Ground-state conditions on ⟨X⟩ for the transverse-field Ising ferromagnet on the CdSO₄ net, J = (−1, −1), h = 2.5

Spins 1/2 with Pauli matrices X, Y, Z sit on the infinite CdSO₄ net (layers of parallel chains, stacked crosswise). Its 3D cell has two sites (A1, A2), and A1(1,0,0) is A1 shifted by (1,0,0) cells. Each cell's four bonds form two symmetry classes:
class 1, J₁ = −1: A1–A1(1,0,0), A2–A2(0,1,0) (making chains)
class 2, J₂ = −1: A1–A2, A1–A2(0,0,1) (making chains)
H = Σ J ZᵢZⱼ − h Σ Xᵢ counts each bond once, with h = 2.5. Bound x, the mean of ⟨X⟩ over the sites, from both sides, for every periodic state that has the least energy per site, e.

Bounds and ranges are rounded outwards (lower ends down, upper ends up). Widths and percentages come from the printed numbers.

Let z₁, z₂ be the means of ⟨ZZ⟩ over each class and x that of ⟨X⟩ over the sites. Then e = −z₁ − z₂ − 2.5 x. A ground state is stationary, ⟨[H, O]⟩ = 0 for any local O. It is also stable, ⟨P†[H, P]⟩ ≥ 0, as no local operator P can lower its energy (Bratteli–Kishimoto–Robinson). Both conditions are linear in the state, so they survive averaging over symmetries.

Call A1 site 0 and its neighbours A1(1,0,0), A1(−1,0,0), A2, A2(0,0,1) sites 1 to 4. Then
  [H, Z₀]/2i = 2.5 Y₀
  [H, Y₀]/2i = −2.5 Z₀ + X₀Z₁ + X₀Z₂ + X₀Z₃ + X₀Z₄
For P = aZ₀ + ibY₀, stability reads a²(2.5 x) + 2ab(2.5) + b²(2.5 x + 2z₁ + 2z₂) ≥ 0 for all real a and b. So x > 0 and, since |⟨ZZ⟩| ≤ 1, the determinant gives 2.5 x² + 4x ≥ 2.5. That alone proves x ≥ 0.480.
Stationarity of Y₀Z₁, with equivalent strings merged, is
  x + 2.5 ⟨Y₀Y₁⟩ − 2.5 z₁ + ⟨X₀Z₁Z₂⟩ + 2⟨X₀Z₁Z₃⟩ = 0.

Any state bounds e from above. These repeat a unit along the given cell vectors, perhaps with commuting or disjoint gates on top, so that interval arithmetic can evaluate them on the infinite lattice.
optimized unit | repeated by | e ≤
two unentangled spins | (1,0,0) (0,1,0) (0,0,1) | −2.7812
two spins with 4 commuting gates exp(−iθSᶻSᶻ), one a bond, in local axes | (1,0,0) (0,1,0) (0,0,1) | −2.8071
one 16-site cluster | (2,0,0) (0,2,1) (0,2,−1) | −2.7971
one 16-site cluster joined by four 4-site gates | (2,0,0) (0,2,1) (0,2,−1) | −2.8090

The matrix ⟨P†Q⟩ over any list of operators is positive semidefinite in every state. A ground state averaged over symmetries keeps its energy, so entries can be equated under translations and 16 point operations, and many vanish or coincide by spin symmetries and time reversal. Optimizing over the remaining entries, or moments, is a semidefinite program, whose dual certificate is verified in interval arithmetic. The list is centred on A1, with 1 included, and reach is the sum of an operator's sites' distances from the centre, in bonds. This positivity uses X, Y, Z to reach 2 (51); H's own bond strings to reach 5 (52); other Pauli strings on bonds to reach 1 (32); products of spins two steps apart to reach 2 (162). Stability uses X, Y, Z to reach 2 (51); bond strings to reach 1 (36). The equations come from those short products O of two listed operators whose commutator needs no new moment. Each row minimizes and maximizes x, and also e where no trial energy is assumed.
row | constraints | moments | equations | x | width, of the possible 2 | e | seconds for x
1 | positivity, and e at most the unentangled state's | 1093 | 0 | 0.522 to 0.869 | 17% | ≥ −2.8292 | 3
2 | positivity, and e at most the best trial state's | 1093 | 0 | 0.583 to 0.811 | 11% | ≥ −2.8292 | 3
3 | positivity and stationarity, with no trial state | 1093 | 18 | −0.931 to 0.931 | 93% | −2.8288 to 2.8288 | 2
4 | row 3, and stability for P on one site | 1093 | 18 | 0.617 to 0.931 | 16% | −2.8288 to −2.5131 | 3
5 | row 3, and stability for sums of one-site operators | 1154 | 39 | 0.633 to 0.923 | 15% | −2.8266 to −2.6319 | 3
6 | row 5, with bond strings in those sums | 1312 | 93 | 0.666 to 0.921 | 13% | −2.8258 to −2.6921 | 5
7 | row 6 without stationarity | 1312 | 0 | 0.663 to 0.925 | 13% | −2.8282 to −2.6880 | 5
8 | row 6, and e at most the best trial state's | 1312 | 93 | 0.666 to 0.748 | 4.1% | ≥ −2.8258 | 5
9 | row 8 with longer lists | 3358 | 282 | 0.669 to 0.708 | 2.0% | ≥ −2.8171 | 66

Row 9 takes X, Y, Z to reach 3 (141); three-spin products to reach 2 (162) for positivity and X, Y, Z to reach 3 (141) for stability. The trial energy alone (row 2) leaves a window of 0.228, stability and stationarity alone (row 6) leave 0.255, and together (row 8) they leave 0.082. With no wavefunction at all, the conditions prove e ≤ −2.6921, which is weaker than even the unentangled state.

The rows' certificates aren't printed. Row 9 gives the best lower bound on e, and a trial state the best upper one. So −2.8171 ≤ e ≤ −2.8090, which is 0.0278 to 0.0359 below the unentangled state's −2.7812. Quantum Monte Carlo on 1200 sites at temperature 1/10 gives an uncertified −2.8091 ± 0.0004.
The result is 0.669 ≤ x ≤ 0.708, from row 9. The unentangled state has 0.625, which is ruled out, and the best trial state has 0.671. Row 8 also bounds other symmetry-averaged means:
mean | proved range
z₁ | 0.469 to 0.575
z₂ | 0.469 to 0.575
ZZ on A1–A2(1,0,0) (2 steps apart) | 0.410 to 0.545
ZZ on A1–A1(0,0,1) (2 steps apart) | 0.394 to 0.547
ZZ on A1–A1(0,1,0) (3 steps apart) | 0.364 to 0.555
ZZ on A1–A2(1,1,0) (3 steps apart) | 0.378 to 0.548

At other fields, row 6 needs no trial state to give:
h | x | e | width of e's range, relative to its lower end
1 | 0.252 to 0.762 | −2.1261 to −1.3055 | 39%
1.5 | 0.384 to 0.834 | −2.2871 to −1.7664 | 23%
2 | 0.521 to 0.886 | −2.5188 to −2.2264 | 12%
3 | 0.812 to 0.944 | −3.2102 to −3.1644 | 1.4%
3.5 | 0.918 to 0.958 | −3.6575 to −3.6427 | 0.40%
4.5 | 0.970 to 0.975 | −4.6149 to −4.6120 | 0.063%